Weighted clusters for the spin-1/2 Heisenberg model on the PtS net

Spins 1/2 sit on the infinite PtS net (square-planar and tetrahedral sites). Its 3D cell has four sites (A1, A2, B1, B2), and B1(0,1,0) is B1 shifted by (0,1,0) cells. Each cell's eight bonds are equivalent, with J = 1: A1–B1, A1–B1(0,1,0), A1–B2, A1–B2(0,1,0), A2–B1, A2–B1(1,0,0), A2–B2(0,0,−1), A2–B2(1,0,−1).
H = Σ J Sᵢ·Sⱼ counts each bond once, with ħ = 1. Bound the ground-state energy per site, e.

Bounds are rounded outwards (lower ones down, upper ones up), and a tiny safety margin can shift even round values. Unless stated otherwise, gaps and percentages come from the printed numbers.

Let c be the mean of ⟨S·S⟩ over the bonds. Then e = 2c. Adding angular momenta shows 4c ≥ −3/2 on a four-arm star (A1, B1, B2, B1(0,1,0), B2(0,1,0)). Multiplying by 0.5 gives e ≥ −0.7500.

Any state bounds e from above. These repeat a unit along the given cell vectors, perhaps with commuting or disjoint gates on top, so that interval arithmetic can evaluate them on the infinite lattice.
optimized unit | repeated by | e ≤
four unentangled spins | (1,0,0) (0,1,0) (0,0,1) | −0.5 + 10⁻⁶
four spins with 8 commuting gates exp(−iθSᶻSᶻ), one a bond, in local axes | (1,0,0) (0,1,0) (0,0,1) | −0.6394
one 16-site cluster | (1,1,0) (1,−1,1) (1,−1,−1) | −0.6017
one 16-site cluster joined by four 4-site gates | (1,1,0) (1,−1,1) (1,−1,−1) | −0.6549

For Anderson's cluster bound, spread one cell's total coupling, 8 for c, over the matching terms in a cluster, to make an operator W. Averaged over its symmetry copies, ⟨W⟩ = 4e in the ground state, so e ≥ λ/4 for its lowest eigenvalue λ. The weights can be tuned, and other terms added with weights that cancel over equivalent places, since neither changes that average. These are six of 50 clusters tried with tuned weights, each the best trade-off of bound and simplicity in its size range, except V, picked as a weaker contrast:
I, A1 with its four neighbours: A1, B1, B2, B1(0,1,0), B2(0,1,0)
II, a square with four of its eight neighbours: A1, B1, A1(0,−1,0), B2, A2, A2(−1,0,0), A2(0,0,1), A2(−1,0,1)
III, A1 with its four neighbours and six further sites: A1, B1, B1(0,1,0), B2, B2(0,1,0), A1(0,−1,0), A1(0,1,0), A2, A2(−1,0,0), A2(0,0,1), A2(−1,0,1)
IV, A1 with its four neighbours and eight further sites: A1, B1, B1(0,1,0), B2, B2(0,1,0), A1(0,−1,0), A1(0,1,0), A2, A2(−1,0,0), A2(0,0,1), A2(−1,0,1), A2(0,1,0), A2(−1,1,0)
V, B1 with its four neighbours and eight further sites: B1, A1, A2, A1(0,−1,0), A2(−1,0,0), B2, B2(0,0,−1), A1(0,0,−1), A2(0,0,1), A1(0,−1,−1), A2(−1,0,1), B1(0,0,1), B1(0,0,−1)
VI, A1 with its four neighbours and ten further sites: A1, B1, B2, B1(0,1,0), B2(0,1,0), A1(0,1,0), A1(0,−1,0), A2, A2(−1,0,0), A2(0,1,0), A2(0,0,1), A2(−1,1,0), A2(−1,0,1), A2(0,1,1), A2(−1,1,1)

The table has certified lower bounds on e, with the number of free weights in brackets. The gap is from a row's best bound to the best trial state's energy, relative to that energy's magnitude, 0.6549.
cluster | sites | bonds | equal weights | tuned weights | added pair terms | added four-site terms | gap | seconds
I | 5 | 4 | −0.7501 | none free | none free | none free | 15% | <0.1
II | 8 | 8 | −0.7392 | −0.7381 (1) | −0.7381 (2) | −0.7377 (4) | 13% | 0.2
III | 11 | 12 | −0.7784 | −0.7247 (4) | −0.7087 (9) | −0.7076 (53) | 8.0% | 1
IV | 13 | 14 | −0.7474 | −0.7126 (10) | −0.6892 (33) | not run | 5.2% | 3
V | 13 | 16 | −0.7839 | −0.7330 (3) | −0.7277 (10) | −0.7274 (119) | 11% | 3
VI | 15 | 16 | −0.7268 | −0.7034 (2) | −0.6879 (4) | not run | 5.0% | 3
On VI, tuned weights close 33% of the gap from −0.7268 and added pair terms 22%. The 11 sites of III beat the 13 of V by 0.0198.

Number the sites of VI from 1 to 15. Each row's terms share its weight evenly.
for | terms | equal weight | mean in a ground state of that W | tuned weight
c | 1–2, 1–3, 1–4, 1–5 | 2 | −0.291 | 4.3
c | 2–7, 3–7, 4–6, 5–6 | 2 | −0.352 | 1.2
c | 2–8, 2–9, 3–11, 3–13, 4–10, 4–12, 5–14, 5–15 | 4 | −0.405 | 2.5
Equal weights let c be −0.405 on 2–8 but −0.291 on the equivalent 1–2. Tuning gives these two terms the weights 0.31 and 1.1, and both means become −0.352 in a mixture of the tuned W's lowest states. For total Sᶻ = 3/2, 5/2, 7/2, 9/2, 11/2, W's lowest levels are −2.8134, −2.8134, −2.8134, −2.2292, −1.5593, and no other sector goes below the least of them. With these rounded weights, interval Cholesky factorization proves W ≥ −2.8135, so e ≥ −0.7034.

That optimum still tells apart operators that the lattice makes equivalent. Added terms equalize the sets (a) and (b) in turn.
set | added terms | mean just before its turn | weight
(a) | S·S on 1–8, 1–9, 1–10, 1–11, 1–12, 1–13, 1–14, 1–15 | 0.188 | −1.215
(a) | S·S on 6–10, 6–12, 6–14, 6–15, 7–8, 7–9, 7–11, 7–13 | 0.239 | 1.215
(b) | S·S on 1–6, 1–7 | 0.207 | −0.597
(b) | S·S on 8–9, 10–12, 11–13, 14–15 | 0.250 | 0.597
The three earlier weights are now 4.308, 1.121, 2.571. With this rounding, W ≥ −2.7514, so e ≥ −0.6879, a gain of 0.0155. With unrounded weights, the two steps bring 66% and 34% of the gain.

So −0.6879 ≤ e ≤ −0.6549, which is 0.1549 to 0.1879 below the unentangled state's −0.5. Quantum Monte Carlo on 1024 sites at temperature 1/40 gives an uncertified −0.6596 ± 0.0001, 86% of the way from the lower bound to the upper.